IMS localization for a quartic double well

(a) A particle on the line has H = −d²/dx² + V with V = x⁴/4 + x³/8 − 25x²/8 (ħ²/2m = 1). E₀ is its lowest energy. Bound E₀ from below by treating each well separately.
(b) As in (a), with V = x⁴ + x³/8 − 25x²/2.

Bounds are rounded outwards (lower ones down, upper ones up), and the cost α′² is rounded up. Gaps and percentages come from the rounded numbers as printed.

(a) Let J₊ = sin α and J₋ = cos α, where α rises linearly from 0 to π/2 across |x| < L. Then H = ΣJ(H − α′²)J. On each piece, −d²/dx² ≥ W′ − W² can use its own W; put U = V + W′ − W². With L = 1, the cost inside is α′² = π²/16 < 5/8.

Left piece. W = −x²/2 − x/5 + 72/25 gives U = −3x³/40 − 57x²/200 + 19x/125 − 5309/625. For x = −1 − t with t ≥ 0, U = 3t³/40 − 3t²/50 − 497t/1000 − 22141/2500, and
  U + 951/100 = 3t³/40 − 3t²/50 − 497t/1000 + 817/1250 = (t − 9/5)²(3t/40 + 89/500) + (4/125)(t − 31/20)² ≥ 0
For |x| ≤ 1,
  U + 443/50 = −3x³/40 − 57x²/200 + 19x/125 + 457/1250 = (x + 1)[(1 − x)(3x/40 + 57/200) + 77/1000] + 9/2500 ≥ 0
The piece's bound is min(−951/100, −443/50 − 5/8) = −951/100.

Right piece. W = x/2 − 1 gives U = x⁴/4 + x³/8 − 27x²/8 + x − 1/2. For x = 1 + t with t ≥ 0, U = t⁴/4 + 9t³/8 − 3t²/2 − 35t/8 − 5/2, and
  U + 539/64 = t⁴/4 + 9t³/8 − 3t²/2 − 35t/8 + 379/64 = (t − 3/2)²(t²/4 + 169t/108 + 379/144) + 67t³/216 ≥ 0
For |x| ≤ 1,
  U + 19/4 = x⁴/4 + x³/8 − 27x²/8 + x + 17/4 = (x + 1)[(1 − x)[(1 − x)(x/4 + 3/8) + 11/4] + 9/8] ≥ 0
The piece's bound is min(−539/64, −19/4 − 5/8) = −539/64. Hence E₀ ≥ −951/100 = −9.51.

Upper bound. The mean energy of any trial state is at least E₀. Take ψ = φ = e^(−5(x + 13/5)²/4), so that ψ′/φ = −5x/2 − 13/2. Averaging over the normalized φ², x is Gaussian with mean −13/5 and variance 1/5, so ⟨x⟩ = −13/5, ⟨x²⟩ = 174/25, ⟨x³⟩ = −2392/125 and ⟨x⁴⟩ = 33706/625. Then
  kinetic = ⟨25x²/4 + 65x/2 + 169/4⟩ = 87/2 − 169/2 + 169/4 = 5/4
  potential = ⟨x⁴/4 + x³/8 − 25x²/8⟩ = 16853/1250 − 299/125 − 87/4 = −26649/2500
and E₀ ≤ 5/4 − 26649/2500 = −5881/625 < −9.409.

So −9.510 ≤ E₀ ≤ −9.409, a gap of 4.0% of the zero-point energy (2.52). Numerically (uncertified) E₀ ≈ −9.4335. On the same scale the lower bound misses it by 3.0%, and the upper by 0.97%. One quadratic W for the whole line would reach about −9.946 (uncertified).

(b) With L = 1, the cost inside is α′² = π²/16 < 5/8.

Left piece. W = −x² − 7x/40 + 117/20 gives U = −9x³/40 − 1329x²/1600 + 19x/400 − 13759/400. For x = −1 − t with t ≥ 0, U = 9t³/40 − 249t²/1600 − 827t/800 − 56081/1600, and
  U + 14477/400 = (t − 3/2)²(9t/40 + 413/1200) + (841/4800)(t − 42/29)² ≥ 0
For |x| ≤ 1,
  U + 425/12 = (1 − x)[(x + 1)(9x/40 + 1329/1600) + 71/400] + 53/4800 ≥ 0
The piece's bound is min(−14477/400, −425/12 − 5/8) = −14477/400.

Right piece. W = x² − x/2 − 5 gives U = 9x³/8 − 11x²/4 − 3x − 51/2. For x = 1 + t with t ≥ 0, U = 9t³/8 + 5t²/8 − 41t/8 − 241/8, and
  U + 168/5 = 9t³/8 + 5t²/8 − 41t/8 + 139/40 = (t − 1)²(9t/8 + 9/4) + (5/8)(t − 7/5)² ≥ 0
For |x| ≤ 1,
  U + 241/8 = 9x³/8 − 11x²/4 − 3x + 37/8 = (1 − x)[(x + 1)(11/4 − 9x/8) + 15/8] ≥ 0
The piece's bound is min(−168/5, −241/8 − 5/8) = −168/5. Hence E₀ ≥ −14477/400 > −36.193.

Upper bound. Take ψ = φ = e^(−12(x + 5/2)²/5), so that ψ′/φ = −24x/5 − 12. Averaging over the normalized φ², x is Gaussian with mean −5/2 and variance 5/48, so ⟨x⟩ = −5/2, ⟨x²⟩ = 305/48, ⟨x³⟩ = −525/32 and ⟨x⁴⟩ = 33025/768. Then
  kinetic = ⟨576x²/25 + 576x/5 + 144⟩ = 732/5 − 288 + 144 = 12/5
  potential = ⟨x⁴ + x³/8 − 25x²/2⟩ = 33025/768 − 525/256 − 7625/96 = −4925/128
and E₀ ≤ 12/5 − 4925/128 = −23089/640 < −36.076.

So −36.193 ≤ E₀ ≤ −36.076, a gap of 2.4% of the zero-point energy (4.97). Numerically (uncertified) E₀ ≈ −36.1048. On the same scale the lower bound misses it by 1.8%, and the upper by 0.58%. One quadratic W for the whole line would reach about −39.077 (uncertified).